Two strictly correlated electrons in a triple dot

In continuous three-dimensional space, the density ρ is a sum of normalized Gaussians ∝ exp(−a|r − R|²) with centres R on the z axis: weight 0.5 with a = 1 at z = 0, weight 1 with a = 2 at z = 2 and weight 0.5 with a = 4 at z = 3.5. At distance d the two electrons repel with 1/d. V is the least mean repulsion of any plan, a joint distribution of their positions with density ρ.

Bounds on V are rounded outwards (lower ones down, upper ones up). Percentages come from the printed numbers.

Let s be the distance from the z axis. Each electron has ⟨z⟩ = 1.875, a variance of 1.83 in z, and ⟨s²⟩ = 0.563. The mean d² is at most 4(1.83 + 0.563), which would need a fixed centre of mass. As 1/d is falling and convex in d², V ≥ 0.323, which misses by 16% of V (in percentages, the best upper bound below stands for V). Independent electrons would repel by 0.754 (uncertified).

Putting them on opposite sides of the axis keeps ρ and maximizes d² = (z − z′)² + (s + s′)², which leaves a transport problem in the half-plane of (z, s). On a mesh, a plan that pairs cells gives an upper bound. A bilinear Kantorovich potential with u(r) + u(r′) ≤ 1/d everywhere gives V ≥ ∫ρu. Both allow for the curvature of 1/d, at most 2/d³, inside the cells, and for the density beyond the mesh.
cells | V ≥ | V ≤ | gap/V | time
18×6 | 0.334 | 0.391 | 15% | 0.2 s
30×10 | 0.3759 | 0.3868 | 2.8% | 0.5 s
48×16 | 0.3822 | 0.3854 | 0.83% | 2 s
72×24 | 0.38371 | 0.38491 | 0.31% | 15 s
108×36 | 0.38420 | 0.38471 | 0.13% | 130 s

Moving the dots, with their shapes fixed (72×24 cells):
centres | V ≥ | V ≤
0, 0.5, 0.875 | 0.5807 | 0.5831
0, 1, 1.75 | 0.5115 | 0.5134
0, 3, 5.25 | 0.3003 | 0.3012

The rest is uncertified, from the finest mesh. For an electron at a given z, the table has the density per unit length, the mean number to its left, its partner's mean position and distance, u on and off the axis, and half the Hartree potential on the axis, which an independent partner would give. Only the potentials' slopes are comparable.
z | per length | number to the left | partner's z | distance | u, s = 0 | u, s = 0.6 | ½v_H
−1 | 0.10 | 0.04 | 2.1 | 3.4 | −0.026 | −0.033 | 0.43
−0.5 | 0.22 | 0.12 | 2.3 | 3.1 | 0.024 | 0.014 | 0.52
0 | 0.28 | 0.25 | 2.6 | 3.0 | 0.075 | 0.065 | 0.60
0.5 | 0.23 | 0.38 | 2.9 | 2.8 | 0.130 | 0.118 | 0.68
1 | 0.21 | 0.48 | 3.1 | 2.6 | 0.199 | 0.181 | 0.79
1.5 | 0.51 | 0.65 | 3.4 | 2.3 | 0.285 | 0.258 | 0.97
2 | 0.80 | 1.00 | 0.7 | 2.9 | 0.355 | 0.331 | 1.09
2.5 | 0.49 | 1.34 | 0.4 | 2.7 | 0.309 | 0.290 | 1.03
3 | 0.32 | 1.52 | 0.6 | 2.8 | 0.258 | 0.238 | 0.98
3.5 | 0.57 | 1.75 | 1.4 | 2.4 | 0.201 | 0.170 | 0.97
4 | 0.21 | 1.96 | 1.8 | 2.4 | 0.113 | 0.088 | 0.73

The plan has a correlation coefficient of −0.43 along the axis and −0.80 across it. Its mean d² is 7.25, against the limit of 9.57, and d has mean 2.66 and spread 0.42. With 1.44 electrons below z = 2.75, both lie on one side of it with probability 0.44; the least possible is 0.44, and independence gives 0.60.